Valence bonds for a Heisenberg magnet on a triangle with three tails

Site i has spin sᵢ and spin vector Sᵢ (ħ = 1). Enclose the lowest level E₀ of total spin 0, for
  (a) H = 3S₁·S₂ + 3S₁·S₃ + 4S₁·S₄ + 3S₂·S₃ + 4S₂·S₅ + 4S₃·S₆, with all spins 1/2
  (b) H = S₁·S₂ + S₁·S₃ + 4S₁·S₄ + S₂·S₃ + 4S₂·S₅ + 4S₃·S₆, with all spins 1/2
  (c) H = S₁·S₂ + S₁·S₃ + 2S₁·S₄ + S₂·S₃ + 2S₂·S₅ + 2S₃·S₆, with all spins 1/2

(a) Let (i j) be the singlet ↑ᵢ↓ⱼ − ↓ᵢ↑ⱼ. A basis is a = (1 2)(3 4)(5 6), b = (1 6)(2 3)(4 5), c = (1 2)(3 6)(4 5), d = (1 4)(2 3)(5 6), e = (1 6)(2 5)(3 4). The operator Tᵢⱼ = ½ − 2Sᵢ·Sⱼ is 1 minus the swap, and crossed bonds reduce by (1 3)(2 4) = (1 2)(3 4) + (1 4)(2 3). It turns a, b, c, d, e into
  T₁₂: 2a, −c, 2c, −a, −a
  T₁₃: a + d, b + c, b + c, a + d, −a − b − c − d
  T₁₄: −d, −d, a + b + c + d + e, 2d, a + b + c + d + e
  T₂₃: −d, 2b, −b, 2d, −b
  T₂₅: −e, −e, a + b + c + d + e, a + b + c + d + e, 2e
  T₃₆: −c, −c, 2c, a + b + c + d + e, a + b + c + d + e
Here H = 21/4 + K/2 with K = −3T₁₂ − 3T₁₃ − 4T₁₄ − 3T₂₃ − 4T₂₅ − 4T₃₆, and
  Ka = −9a + 4c + 4d + 4e
  Kb = −9b + 4c + 4d + 4e
  Kc = −8a − 8b − 25c − 8d − 8e
  Kd = −8a − 8b − 8c − 25d − 8e
  Ke = −2a − 2b − 5c − 5d − 16e

The characteristic polynomial is x⁵ + 84x⁴ + 2694x³ + 41444x² + 306561x + 873936 = (x + 9)(x + 17)²(x² + 41x + 336). The lowest root is −41/2 − √337/2 ≈ −29.6788. Hence E₀ = −5 − √337/4 ≈ −9.5894. The best single pairing, (1 4)(2 5)(3 6), has −9, so resonance supplies about 6.1% of E₀.

(b) Here H = 15/4 + K/2 with K = −T₁₂ − T₁₃ − 4T₁₄ − T₂₃ − 4T₂₅ − 4T₃₆, and
  Ka = −3a + 4c + 4d + 4e
  Kb = −3b + 4c + 4d + 4e
  Kc = −8a − 8b − 19c − 8d − 8e
  Kd = −8a − 8b − 8c − 19d − 8e
  Ke = −6a − 6b − 7c − 7d − 16e

The characteristic polynomial is x⁵ + 60x⁴ + 1302x³ + 12908x² + 57585x + 87120 = (x + 3)(x + 11)²(x² + 35x + 240). The lowest root is −35/2 − √265/2 ≈ −25.6394. Hence E₀ = −5 − √265/4 ≈ −9.0697. The best single pairing, (1 4)(2 5)(3 6), has −9, so resonance supplies about 0.77% of E₀.

(c) Here H = 9/4 + K/2 with K = −T₁₂ − T₁₃ − 2T₁₄ − T₂₃ − 2T₂₅ − 2T₃₆, and
  Ka = −3a + 2c + 2d + 2e
  Kb = −3b + 2c + 2d + 2e
  Kc = −4a − 4b − 11c − 4d − 4e
  Kd = −4a − 4b − 4c − 11d − 4e
  Ke = −2a − 2b − 3c − 3d − 8e

The characteristic polynomial is x⁵ + 36x⁴ + 486x³ + 3100x² + 9345x + 10584 = (x + 3)(x + 7)²(x² + 19x + 72). The lowest root is −19/2 − √73/2 ≈ −13.7720. Hence E₀ = −5/2 − √73/4 ≈ −4.6360. The best single pairing, (1 4)(2 5)(3 6), has −9/2, so resonance supplies about 2.9% of E₀.